Diffusion coefficient of a generalized exclusion process with up to 2 particles a site

Each site of an infinite chain holds 0 to 2 particles. Strings of adjacent sites change at these rates:
10 ⇌ 01: 4 both ways
11 ⇌ 02: 3 both ways
20 ⇌ 11: 3 both ways
21 ⇌ 12: 2 both ways
In equilibrium the sites are independent, and 0, 1, 2 have probabilities 1/7, 2/7, 4/7. Particles are conserved, so there is no gap: if nothing else is conserved, hydrodynamics predicts that a wave of small wave number k relaxes at the rate Dk². Bound the Green–Kubo coefficient D.

Bounds are rounded outwards (lower ones down, upper ones up). Percentages come from the printed bounds, and the one after “at least” is rounded down.

The density is 10/7, and the particle number's variance per site is χ = 26/49. By the Varadhan–Spohn formula, Dχ is the infimum of ΣPc(d + δG)². The sum is over the forward moves, of probability P, rate c and particle displacement d, and δG is the change in any weighted count G of local patterns. G = 0 gives Dχ ≤ (2/49)(4) + (4/49)(3) + (4/49)(3) + (8/49)(2) = 48/49, so D ≤ 24/13.

Upper bounds. Let N count a pattern, with * for any site. Scaling one count optimally removes b²/A, where b = ΣPc·d·δG and A = ΣPc·δG². For G = N(12) − N(21), the flux Pc splits by (d, δG) as (1, −1): 432/2401, (1, 0): 1296/2401, (1, 1): 480/2401, (1, 2): 144/2401. The distinct gains from a pattern of up to 3 sites that contains no 0, alone or less its mirror image:
G | b | A | D ≤
N(12) | 24/343 | 1240/2401 | 1.829
N(112) | 48/2401 | 0.4753 | 1.845
N(122) | 96/2401 | 0.3343 | 1.838
N(12) − N(21) | 48/343 | 1488/2401 | 1.787
N(112) − N(211) | 96/2401 | 0.2619 | 1.835
N(122) − N(221) | 192/2401 | 0.4423 | 1.819

Lower bounds. Take other reversible rates a, of either sign, on the same moves, such that forward minus backward rates in a window equal h(window less its last site) − h(window less its first). Then ΣPa·δG = 0 for every G, and Cauchy–Schwarz gives Dχ ≥ (ΣPad)²/Σ(Pa²/c).
With each rule padded to 2 sites, take a = 1 for 10→01, 2 for 11→02, 2 for 20→11, 1 for 21→12. Then h = [1] + 2[2], where brackets test a pattern. So Dχ ≥ (26/49)²/(13/42), and D ≥ 12/7.
With each rule padded to 4 sites, take a = 7 for 0100→0010, 9 for 0101→0011, 6 for 0102→0012, 9 for 1100→1010, 11 for 1101→1011, 8 for 1102→1012, 6 for 2100→2010, 8 for 2101→2011, 5 for 2102→2012, 8 for 0110→0020, 9 for 0111→0021, 10 for 0112→0022, 7 for 1110→1020, 8 for 1111→1021, 9 for 1112→1022, 6 for 2110→2020, 7 for 2111→2021, 8 for 2112→2022, 8 for 0200→0110, 7 for 0201→0111, 6 for 0202→0112, 9 for 1200→1110, 8 for 1201→1111, 7 for 1202→1112, 10 for 2200→2110, 9 for 2201→2111, 8 for 2202→2112, 3 for 0210→0120, 4 for 0211→0121, 4 for 0212→0122, 4 for 1210→1120, 5 for 1211→1121, 5 for 1212→1122, 4 for 2210→2120, 5 for 2211→2121, 5 for 2212→2122. Then h = 7[*1*] + 2[*11] − [*12] + 8[*2*] + [*21] + 2[*22] − 2[1*1] + [1*2] + 2[11*] − 2[111] − 4[112] + [12*] + 2[121] − 2[122] + [2*1] + 2[2*2] − [21*] − 4[211] − 2[212] + 2[22*] − 2[221] − 4[222]. So Dχ ≥ (810/343)²/(5.910), and D ≥ 1.778.

Optimizing over all patterns, or all such rates, within a window:
sites | independent choices of a | D ≥ | D ≤ | seconds
2 | 2 | 1.714 | 1.7867 | <0.01
3 | 2 | 1.714 | 1.78468 | 0.01
4 | 8 | 1.7798 | 1.78441 | 0.1
5 | 16 | 1.7806 | 1.78437 | 0.8
6 | 54 | 1.78388 | – | 0.5

So 1.78388 ≤ D ≤ 1.78437, a width of 0.027% of the upper bound. The uncorrelated estimate G = 0 is too high by at least 3.4%. With the same rates at other densities (a on 5 sites, G on 4):
density | bound from G = 0 | D ≥ | D ≤
26/103 | 2.803 | 2.765 | 2.769
14/19 | 2.163 | 2.075 | 2.085
78/43 | 1.837 | 1.816 | 1.817
666/343 | 1.915 | 1.910 | 1.911